Proving the ground-state spin of a seven-site cluster with 10 bonds as a site energy varies

The seven sites have one orbital each, and the 10 bonds are 1–2–3–4, 1–5, 1–6, 1–7, 2–4, 2–5, 2–6 and 2–7. The Hamiltonian is H = −t Σ hᵢⱼ + U Σ nᵢ↑nᵢ↓, where hᵢⱼ = Σσ (c†ᵢσ cⱼσ + h.c.) hops along a bond. Here t = −1 and U = 4, so energies are in units of |t|.

Let H(λ) be this Hamiltonian with the energy of sites 5, 6 and 7 raised by λ. E(S) is the finite model's lowest energy with nine electrons and total spin S. Which spin is lowest at each point of 0 ≤ λ ≤ 6?

Lower bounds are rounded down, intervals where the spin is proved are rounded inwards, and those that contain a crossing outwards. Percentages come from the printed intervals.

Values on a grid prove nothing in between, but each E is a minimum of functions linear in λ, and so is concave. It therefore lies above the chord through any two lower bounds, between their points, and below the straight line ⟨H(λ)⟩ of any one trial state, whose slope is that state's occupation of the shifted sites. The lower bounds below come from verified Cholesky factorizations (the numbers of multiplets are 490 for S = 1/2 and 224 for S = 3/2; 0.5 s in all), and the lines from the lowest state at each point, rounded upwards.

λ | E(1/2) ≥ | line above E(1/2) | E(3/2) ≥ | line above E(3/2) | other spins ≥
0 | 1.0813 | 1.0814 + 3.9832λ | 1.6424 | 1.6425 + 3.3464λ | 4.4666
0.98 | 4.8504 | 1.2392 + 3.6851λ | 4.8490 | 1.7149 + 3.1982λ | 7.9068
1 | 4.9240 | 1.2469 + 3.6773λ | 4.9129 | 1.7179 + 3.1952λ | 7.9759
2 | 8.2732 | 2.2072 + 3.0331λ | 8.0348 | 1.9353 + 3.0499λ | 11.3738
4 | 14.0522 | 3.0592 + 2.7483λ | 13.8554 | 2.7677 + 2.772λ | 17.4603
4.8 | 16.0602 | 5.889 + 2.1191λ | 16.0291 | 3.2484 + 2.6627λ | 19.8722
4.85 | 16.1655 | 6.0075 + 2.0945λ | 16.1620 | 3.2809 + 2.656λ | 20.0228
6 | 18.3352 | 7.9591 + 1.7294λ | 19.1299 | 4.0802 + 2.5084λ | 23.4831

The lines above E(3/2) from λ = 2 and 4 meet at λ ≈ 2.99532, at a height of 11.0707. The nearest rival chord, under E(1/2), is at 11.1492 there and clears both ends too, so S = 3/2 on that whole interval. Between λ = 6 and 4.85, the chord under E(3/2) minus the line 7.9591 + 1.7294λ above E(1/2) goes from 0.7944 to −0.18469, which gives S = 1/2 from 6 down to 5.067. Between λ = 4.85 and 6, the chord under E(1/2) minus the line 3.2809 + 2.656λ above E(3/2) goes from 0.0030 to −0.8817, which gives S = 3/2 from 4.85 up to 4.8538. The points were chosen one at a time, each near the middle of a long stretch that was still open. Using every interval's chords and the lines from its two ends, they decide this much:

point added | proved | share of the range left open
0 and 6 | S = 1/2 on (0, 0.52) and (5.33, 6) | 80%
4 | S = 1/2 on (0, 0.6) and (5.13, 6); S = 3/2 on (3.59, 4.31) | 64%
2 | S = 1/2 on (0, 0.71) and (5.13, 6); S = 3/2 on (1.57, 4.31) | 28%
1 | S = 1/2 on (0, 0.97) and (5.13, 6); S = 3/2 on (0.99, 4.31) | 14%
4.8 | S = 1/2 on (0, 0.972) and (4.868, 6); S = 3/2 on (0.984, 4.84) | 0.67%
4.85 | S = 1/2 on (0, 0.972) and (4.858, 6); S = 3/2 on (0.984, 4.853) | 0.28%
0.98 | S = 1/2 on (0, 0.9761) and (4.8579, 6); S = 3/2 on (0.9781, 4.8538) | 0.10%

The doublet and the quartet cross somewhere in 0.9761 ≤ λ ≤ 0.9781. At λ = 0.98 their lines' slopes are 3.6851 and 3.1982, so raising λ favours the quartet. The quartet and the doublet cross somewhere in 4.8538 ≤ λ ≤ 4.8579. At λ = 4.85 their lines' slopes are 2.656 and 2.0945, so raising λ favours the doublet.